Temple and Schur bounds for Cu₄Fe as a 5-site fragment of the triangular lattice

Site 1 is Fe³⁺ (s = 5/2); sites 2, 3, 4, 5 are Cu²⁺ (s = 1/2). H = Σ J Sᵢ·Sⱼ over 5 bonds (model values, cm⁻¹):
J = 70 on 4–5
J = 60 on 1–3, 2–3
J = 50 on 3–4
J = 40 on 1–4
Bound E(S), the lowest energy of total spin S, and find the ground state's spin.

Bounds are rounded outwards (lower ones down, upper ones up), and the squared elements w and the terms of Schur's sum are rounded up. Errors and differences come from the printed numbers.

With S(…) summing spins, H is H₀ = 60 S(1,2)·S₃ + 40 S(1,2,3,5)·S₄ plus V = −40 S₂·S₄ + 10 S₃·S₄ + 30 S₄·S₅. If S(1,2), S(1,2,3) and S(1,2,3,5) have spins a, b and c, H₀ has Kambe's levels ε = −30 a(a+1) + 30 b(b+1) − 20 c(c+1) + 20 S(S+1) − 37.5. Piece by piece,
  10 S₄·S(3,5) ≥ −10×(1/2)×(1 + 1) = −10
  −40 S₂·S₄ ≥ −40×(1/2)×(1/2) = −10
  20 S₄·S₅ ≥ −20×(1/2)×(1/2 + 1) = −15
Pairs in several pieces get their full J: 20 + 10 = 30 on 4–5. So V ≥ −10 − 10 − 15 = −35.

By Weyl, a sector's nth level is at least its nth ε − 35; ρ is this bound for n = 2. Its first Kambe state has ⟨H⟩ = η ≥ E, where each bond of V adds J × projection factors × the dot product of the groups it joins. V's squared elements w to other states follow from 6j symbols, and only nonzero ones are listed. Temple gives E ≥ η − Σw/(ρ − η) if η < ρ. The Schur complement gives E ≥ L if L < ρ and Σ w/(ε − 35 − L) ≤ η − L.

S = 5/2, 6 multiplets: (a, b, c) = (3, 5/2, 3) at ε = −200, (3, 5/2, 2) at −80, (2, 3/2, 2) at −50, (2, 5/2, 3) at −20, …
  η = −200 − 40×(10/63)×(−2) + 10×(−5/42)×(−2) + 30×(1/6)×(−2) = −12280/63, between −194.921 and −194.92, and ρ = −115.
  To (3, 5/2, 2) at −80: w = (−4×40 − 3×10 − 21×30)²×5/9072 < 370.6
  To (2, 3/2, 2) at −50: w = 40²×49/216 < 363
  To (2, 5/2, 3) at −20: w = 40²×5/567 < 14.11
  To (3, 7/2, 3) at 10: w = (−40 − 6×10)²×1/5292 < 1.89
  To (2, 5/2, 2) at 100: w = 40²×1/1296 < 1.235
  Temple: E ≥ −194.921 − 750.835/79.92 ≥ −204.32.
  Schur: L = −202.37 works, as 370.6/87.37 + 363/117.37 + 14.11/147.37 + 1.89/177.37 + 1.235/267.37 ≤ 4.242 + 3.093 + 0.096 + 0.011 + 0.005 = 7.447 ≤ 7.449.

S = 3/2, 4 multiplets: (a, b, c) = (3, 5/2, 2) at ε = −180, (2, 3/2, 2) at −150, (2, 3/2, 1) at −70, (2, 5/2, 2) at 0.
  η = −180 − 40×(2/9)×(−3/2) + 10×(−1/6)×(−3/2) + 30×(−1/6)×(−3/2) = −470/3, between −156.667 and −156.666, and ρ = −185.
  To (2, 3/2, 2) at −150: w = 40²×7/480 < 23.34
  To (2, 3/2, 1) at −70: w = 40²×7/32 = 350
  To (2, 5/2, 2) at 0: w = 40²×7/720 < 15.56
  Temple fails, as η ≥ ρ.
  Schur: L = −185.94 works, as 23.34/0.94 + 350/80.94 + 15.56/150.94 ≤ 24.83 + 4.325 + 0.104 = 29.259 ≤ 29.273.

S = 1/2, 1 multiplet: (a, b, c) = (2, 3/2, 1) at ε = −130.
  η = −130 − 40×(−1/4)×(−1) + 10×(−1/4)×(−1) + 30×(−1/4)×(−1) = −130, which is E.

Diagonalization certifies −200.6723 ≤ E(5/2) ≤ −200.6722. Errors from that upper end, relative to η − E ≈ −194.92 + 200.6722 = 5.7522, with Schur and Ritz keeping the lowest Kambe states exactly:
  Weyl: ≥ −235 (597%)
  Temple: ≥ −204.32 (63%)
  1 state: ≥ −202.37 (30%), ≤ −194.92 (100%)
  2 states: ≥ −201.49 (14%), ≤ −198.51 (38%)
  3 states: ≥ −200.694 (0.38%), ≤ −200.54 (2.3%)
  5 states: ≥ −200.6729 (0.012%), ≤ −200.6684 (0.066%)
With the true second level, about −93.3, in place of ρ, Temple's formula would give −194.92 − 750.835/101.62 ≈ −202.31, an error of 28%.

For other spins Weyl gives E(7/2) ≥ −95 from (3, 5/2, 3), E(9/2) ≥ 135 from (3, 7/2, 4). So S = 5/2 is lowest, by between −185.94 + 200.6722 = 14.7322 and −156.666 + 200.6723 = 44.0063 cm⁻¹.